Zero-point isotope shift between ¹³⁷Ba²⁷Al and ¹³⁸Ba²⁷Al

The ⁴Σ⁻ state of ¹³⁷Ba²⁷Al, not rotating and with electron spin ignored, is modelled in cm⁻¹ on the whole line by

H = −0.6608594 d²/dx² + V, V = 17800y² + 600y³ − 300y⁴ − 900y⁵, y = 1 − e⁻ˣ < 1.

Here x = 0.94(r − 3.046) for a bond length r in Å, and the reduced mass 22.53944 u gives the kinetic coefficient K = 0.6608594. V was fitted to CCSD(T)/def2-TZVPP energies from 2.75 to 3.51 Å (rms error 0.4 cm⁻¹ about its unrounded minimum) and made to keep a single well outside that range; the rounded numbers define H.

For ¹³⁸Ba²⁷Al (reduced mass 22.56637 u) V is the same and K = 0.6600708. With E(K) the lowest eigenvalue, bound Δ = E(0.6608594) − E(0.6600708), and the rms spread of r in ¹³⁷Ba²⁷Al. All claims are about this model, not about experiment.

Bounds, including derived ones and any figure marked "at least", are rounded outwards (lower ones down, upper ones up). Percentages of Δ come from the printed bounds, and ⟨V⟩ is the printed upper bound less the kinetic energy.

Sturm's theorem gives V ≥ 17200y², a Morse curve, so at each K used below

E(K) ≥ √(17200K) − K/4.

This is 106.44 for ¹³⁷Ba²⁷Al and 106.38 for ¹³⁸Ba²⁷Al. The state exp(−px − be⁻ˣ) has kinetic energy Kp/2. For ¹³⁷Ba²⁷Al, p = 163.53 and b = 164 give 54.035169 and ⟨V⟩ ≈ 54.255336, so E ≤ 108.290505, with energy variance 0.06512. For ¹³⁸Ba²⁷Al, p = 163.72 and b = 164.2 give 54.033396 and ⟨V⟩ ≈ 54.192564, so E ≤ 108.225960, with energy variance 0.06139. From V ≥ 17200y², the next levels are at least 318.3 and 318.1. Temple's inequality subtracts 0.06512/210.01 and 0.06139/209.87, leaving the lower bounds 108.290194 and 108.225667.

Subtracting gives −1.8 ≤ Δ ≤ 2.0 with the Morse bound, which does not even fix the sign. But H is linear in K, so E(K) is concave, and the slope Δ/0.0007886 lies between those of chords reaching a distance h further out on either side, to fictitious masses. Errors in E are then multiplied by 0.0007886/h, while curvature costs more as h grows. With h = 0.3, the Morse formula gives E(0.9608594) ≥ 128.31 and E(0.3600708) ≥ 78.6, so

(128.31 − 108.290505)/0.3 ≤ Δ/0.0007886 ≤ (108.22596 − 78.6)/0.3, or 0.052 ≤ Δ ≤ 0.078.

The table repeats this with three grades of bound on E, each also calculated at the fictitious masses. The last multiplies the trial state by a sextic in y (4 ms per mass), which gives [108.2903873, 108.2903874] and [108.2258571, 108.2258572] for the two real ones.

Δ from | Morse | Temple | Temple, 7 functions
subtraction | [−1.8, 2.0] | [0.06423, 0.06484] | [0.0645301, 0.0645303]
h = 0.3 | [0.052, 0.078] | [0.058, 0.075] | [0.058, 0.075]
h = 0.1 | [0.046, 0.081] | [0.0622, 0.0673] | [0.0622, 0.0673]
h = 0.03 | [0.014, 0.113] | [0.0637, 0.0654] | [0.0637, 0.0654]
h = 0.007 | [−0.15, 0.28] | [0.06430, 0.06476] | [0.06434, 0.06473]
h = 0.001 | [−1.4, 1.6] | [0.06423, 0.06481] | [0.064486, 0.064575]

With the Morse bound, chords at h = 0.3 narrow the width from 5890% of Δ to 40%. With Temple's, chords at h = 0.007 narrow the width from 0.95% of Δ to 0.71%. With 7 functions, subtraction (0.00031% of Δ) beats the best chords (0.14%, at h = 0.001). The table's best ends give 0.0645301 ≤ Δ ≤ 0.0645303 cm⁻¹. The harmonic rule √17800·(√0.6608594 − √0.6600708) = 0.06473093 is too high by at least 0.00020; less the Morse term 0.0007886/4 it is 0.06453378, too high by at least 3.4×10⁻⁶.

The slope dE/dK is ⟨−d²/dx²⟩. Chords to K = 0.6608594 ± 0.0007, with 11 functions, put it between 81.782 and 81.826, so Heisenberg's inequality gives Var x ≥ 1/(4·81.826). In the other direction, the sum rule Σₙ(Eₙ − E₀)|x₀ₙ|² = 0.6608594 gives Var x ≤ 0.6608594/(E₁ − E₀). From V ≥ 17200y², E₂ ≥ 528, and Lehmann's method with 10 functions proves E₁ − E₀ ≥ 215.625. Dividing by the scale 0.94 Å⁻¹, the rms spread of r in ¹³⁷Ba²⁷Al lies in [5.8802, 5.8895] pm. A grid solution has 5.8853 pm, with 0.29% of the sum rule beyond n = 1 (both uncertified). The harmonic value 5.87191 pm is too low by at least 0.0082 pm.

Gaps and ratios use the printed bounds unless stated. Intermediate decimals and uncertified values are each rounded from full precision.